Rydberg blockade on an 8-site patch of the honeycomb lattice, at detuning Δ = 6

8 atoms sit on a triangular grid of spacing 1 (dots are empty):
   .   1   .
 2   3   .
   .   4   .
 .   5   .
   .   6   7
 .   8   .
A radius of 1.3 blockades 7 pairs: 1–3, 2–3, 3–4, 4–5, 5–6, 6–7, 6–8. No such pair may be doubly excited. In units of half the Rabi frequency, H = −Σ σˣᵢ − Δk on the allowed configurations, where k counts excited atoms and Δ = 6. Bound the lowest energy E₀.

Bounds, including those on Hψ/ψ, ⟨k⟩ and the cliques' levels, are rounded outwards (lower ones down, upper ones up). Widths come from the printed bounds.

Keeping the blockade only inside the cliques {1,3}, {2}, {4,5}, {6,7}, {8} enlarges the space, which can only lower the energy. Each clique is then a superatom whose drive grows as √size, with lowest level −(6 + √(36 + 4×2))/2 > −6.317 and −(6 + √(36 + 4×1))/2 > −6.163, so E₀ ≥ −3×6.317 − 2×6.163 = −31.277.

Off-diagonal elements are ≤ 0, so E₀ ≥ min Hψ/ψ for any ψ > 0 (Barta). The N(k) configurations with k excitations leave at most F(k) atoms free to be excited. Take ψ = 3.1ᵏ. Then Hψ/ψ (last column) is lowest for an excited set that leaves the most free:
k | N | such a set | its free atoms | F | −k/3.1 − 6k − 3.1F ≥
0 | 1 | {} | {1…8} | 8 | −24.8
1 | 8 | {1} | {2,4…8} | 6 | −24.93
2 | 21 | {1,2} | {4…8} | 5 | −28.15
3 | 22 | {1,2,4} | {6,7,8} | 3 | −28.27
4 | 11 | {1,2,7,8} | {4,5} | 2 | −31.5
5 | 2 | {1,2,4,7,8} | {} | 0 | −31.62
So this ψ gives E₀ ≥ −31.62. From above, ψ = 6.7ᵏ weights the rows by N×44.89ᵏ, mostly k = 4 (10.9%) and k = 5 (88.6%). The unrounded weights give ⟨k⟩ ≥ 4.881, so E₀ ≤ −(6 + 2/6.7)⟨k⟩ ≤ −30.74.

Now let ψ be any function of k. Barta gives E₀ ≥ −31.53 if every ratio r(k) = ψ(k+1)/ψ(k) has F(k)r(k) ≤ 31.53 − 6k − k/r(k−1). Rounding each down:
  r(0) = 31.53/8 → 3.941
  r(1) = (31.53 − 6 − 1/3.941)/6 → 4.212
  r(2) = (31.53 − 12 − 2/4.212)/5 → 3.811
  r(3) = (31.53 − 18 − 3/3.811)/3 → 4.247
  r(4) = (31.53 − 24 − 4/4.247)/2 → 3.294
and finally 31.53 − 30 − 5/3.294 ≈ 0.012 ≥ 0. This is a tridiagonal eigenproblem with squared off-diagonals (k+1)F(k) = 8, 12, 15, 12, 10. Rayleigh's upper bound replaces F(k) by its mean (k+1)N(k+1)/N(k), giving 8, 2²×21/8 ≈ 10.5, 3²×22/21 ≈ 9.43, 4²×11/22 ≈ 8.00, 5²×2/11 ≈ 4.55.

Or each excited atom brings its own factor:
atoms | neighbours | factor | true occupation ≈
1, 2, 7, 8 | 1: {3} | 6.09 | 0.97
4, 5 | 4: {3,5} | 3.16 | 0.48
3, 6 | 3: {1,2,4} | 0.16 | <0.0001
Of the 65 configurations, none is worse than the first of these three:
  none excited, all free: −4×6.09 − 2×0.16 − 2×3.16 ≥ −31.000
  {1,2} excited, {4…8} free: −12 − 2/6.09 − 2×3.16 − 0.16 − 2×6.09 ≥ −30.989
  {1,2,4} excited, {6,7,8} free: −18 − 2/6.09 − 1/3.16 − 0.16 − 2×6.09 ≥ −30.985
So E₀ ≥ −31.000, against −31.62 with one factor.

Barta's and Rayleigh's bounds, each optimized separately, with parameters counted after symmetry and widths relative to the 0.965842 that driving provably gains below −30:
  ψ(k), from the two tridiagonal eigenvalues (5 parameters): [−31.5203, −30.7461], 80%
  a factor per excited atom (3 parameters): [−30.9740, −30.9658], 0.85%
  × a function of k (7 parameters): [−30.9671, −30.9658], 0.13%
  × a factor per free atom (9 parameters): [−30.96595, −30.96584], 0.011%
  × pair factors at distance 2 in the blockade graph (11 parameters): [−30.965854, −30.965842], 0.0012%
  eigenvector (all 65 configurations): [−30.965843, −30.965842]

Eigenvectors also give E₀ ≥ −29.755 at Δ = 5.75 and −32.1796 at 6.25. By concavity in Δ, the ground state's ⟨k⟩ lies between 4(30.965842 − 29.755) = 4.843368 and 4(32.1796 − 30.965842) = 4.855032. So a measurement finds one of the 2 maximum independent sets with probability ≥ ⟨k⟩ − 4 ≥ 0.843368 (numerically 0.86).